Concavity in a coupling for the transverse-field Ising model on a graph of five sites and seven bonds

The bonds ⟨ij⟩ are 1–2, 1–3, 1–4, 2–5, 3–4, 3–5, 4–5. With Pauli matrices, H = Σ J ZᵢZⱼ − Σ h Xᵢ. Bound the lowest eigenvalue E(h) over the whole range given, and at its midpoint the ground-state mean O of dH/dh, which is −Σ Xᵢ.
  (a) J = −1; 1 ≤ h ≤ 3
  (b) J = −2; 1 ≤ h ≤ 5

Bounds are rounded outwards (lower ones down, upper ones up). Percentages come from the rounded numbers as printed.

(a) No off-diagonal element is positive, so by Perron–Frobenius some ground state is nonnegative and has every symmetry. Up to the site permutations (1 5) and (3 4), and flipping all spins, the amplitudes (with their weights) are ψ₁ on ↑↑↑↑↑ (2), ψ₂ on ↓↑↑↑↑ (4), ψ₃ on ↑↓↑↑↑ (2), ψ₄ on ↑↑↓↑↑ (4), ψ₅ on ↓↓↑↑↑ (4), ψ₆ on ↓↑↓↑↑ (8), ψ₇ on ↓↑↑↑↓ (2), ψ₈ on ↑↓↓↑↑ (4), ψ₉ on ↑↑↓↓↑ (2). The weight w counts the configurations that share an amplitude. H is symmetric for the squared norm Σ wψ², and ⟨H⟩ = Σ wψ(Hψ)/Σ wψ². On the amplitudes, H acts as
  (Hψ)₁ = −7ψ₁ − 2hψ₂ − hψ₃ − 2hψ₄
  (Hψ)₂ = −hψ₁ − ψ₂ − hψ₅ − 2hψ₆ − hψ₇
  (Hψ)₃ = −hψ₁ − 3ψ₃ − 2hψ₅ − 2hψ₈
  (Hψ)₄ = −hψ₁ − ψ₄ − 2hψ₆ − hψ₈ − hψ₉
  (Hψ)₅ = −hψ₂ − hψ₃ − ψ₅ − 2hψ₆ − hψ₉
  (Hψ)₆ = −hψ₂ − hψ₄ − hψ₅ + (1 − h)ψ₆ − hψ₈
  (Hψ)₇ = −2hψ₂ + 5ψ₇ − 2hψ₈ − hψ₉
  (Hψ)₈ = −hψ₃ − hψ₄ − 2hψ₆ − hψ₇ + 3ψ₈
  (Hψ)₉ = −2hψ₄ − 2hψ₅ − hψ₇ + ψ₉

For any positive ψ, the lowest level is a weighted average of the entry-by-entry ratios Hψ/ψ, as the overlap of ψ with that nonnegative ground state shows. So the least ratio is a lower bound (Barta). Barta's bound at the two ends:
  at h = 1, ψ = (60, 11, 16, 11, 6, 4, 3, 4, 5) gives Hψ = (−480, −88, −128, −88, −46, −32, −20, −26, −32) and E ≥ −8
  at h = 3, ψ = (55, 31, 37, 31, 29, 25, 19, 22, 25) gives Hψ = (−868, −490, −582, −487, −458, −389, −298, −345, −392) and E ≥ −490/31 ≥ −15.81
A minimum of linear functions is concave, so in between E lies above the chord through these bounds: E ≥ −4.095 − 3.905h.

The trial state (15, 6, 8, 6, 5, 4, 3, 3, 4) gives
  E ≤ [−3150 − 144 − 384 − 144 − 100 + 128 + 90 + 108 + 32 + (−960 − 744 − 496 − 720 − 520 − 768 − 132 − 300 − 200)h]/(450 + 144 + 128 + 144 + 100 + 128 + 18 + 36 + 32) = (−3564 − 4840h)/1180,
so −11.905 ≤ E(2) ≤ −11.22. The midpoint's ground state is a trial state at both ends, so E(midpoint ± s) ≤ E(midpoint) ± sO. Thus (−15.81 + 11.22) ≤ O ≤ (−11.22 + 8), or −4.590 ≤ O ≤ −3.220. Numerically (uncertified) E(2) ≈ −11.238 and O ≈ −4.137, so the range is 33% of |O|.

(b) Now
  (Hψ)₁ = −14ψ₁ − 2hψ₂ − hψ₃ − 2hψ₄
  (Hψ)₂ = −hψ₁ − 2ψ₂ − hψ₅ − 2hψ₆ − hψ₇
  (Hψ)₃ = −hψ₁ − 6ψ₃ − 2hψ₅ − 2hψ₈
  (Hψ)₄ = −hψ₁ − 2ψ₄ − 2hψ₆ − hψ₈ − hψ₉
  (Hψ)₅ = −hψ₂ − hψ₃ − 2ψ₅ − 2hψ₆ − hψ₉
  (Hψ)₆ = −hψ₂ − hψ₄ − hψ₅ + (2 − h)ψ₆ − hψ₈
  (Hψ)₇ = −2hψ₂ + 10ψ₇ − 2hψ₈ − hψ₉
  (Hψ)₈ = −hψ₃ − hψ₄ − 2hψ₆ − hψ₇ + 6ψ₈
  (Hψ)₉ = −2hψ₄ − 2hψ₅ − hψ₇ + 2ψ₉

Barta's bound at the two ends:
  at h = 1, ψ = (57, 5, 8, 5, 2, 1, 1, 1, 1) gives Hψ = (−826, −72, −111, −71, −20, −12, −3, −10, −13) and E ≥ −826/57 ≥ −14.50
  at h = 5, ψ = (41, 20, 25, 20, 18, 15, 11, 13, 15) gives Hψ = (−1099, −540, −665, −535, −486, −400, −295, −352, −405) and E ≥ −352/13 ≥ −27.08
The chord gives E ≥ −11.355 − 3.145h.

The trial state (14, 4, 6, 4, 3, 2, 1, 2, 2) gives
  E ≤ [−5488 − 128 − 432 − 128 − 72 + 64 + 20 + 96 + 16 + (−616 − 352 − 288 − 352 − 192 − 240 − 28 − 120 − 60)h]/(392 + 64 + 72 + 64 + 36 + 32 + 2 + 16 + 8) = (−6052 − 2248h)/686,
so −20.790 ≤ E(3) ≤ −18.65. The ends then give (−27.08 + 18.65)/2 ≤ O ≤ (−18.65 + 14.5)/2, or −4.215 ≤ O ≤ −2.075. Numerically E(3) ≈ −18.691 and O ≈ −3.343, so the range is 64% of |O|.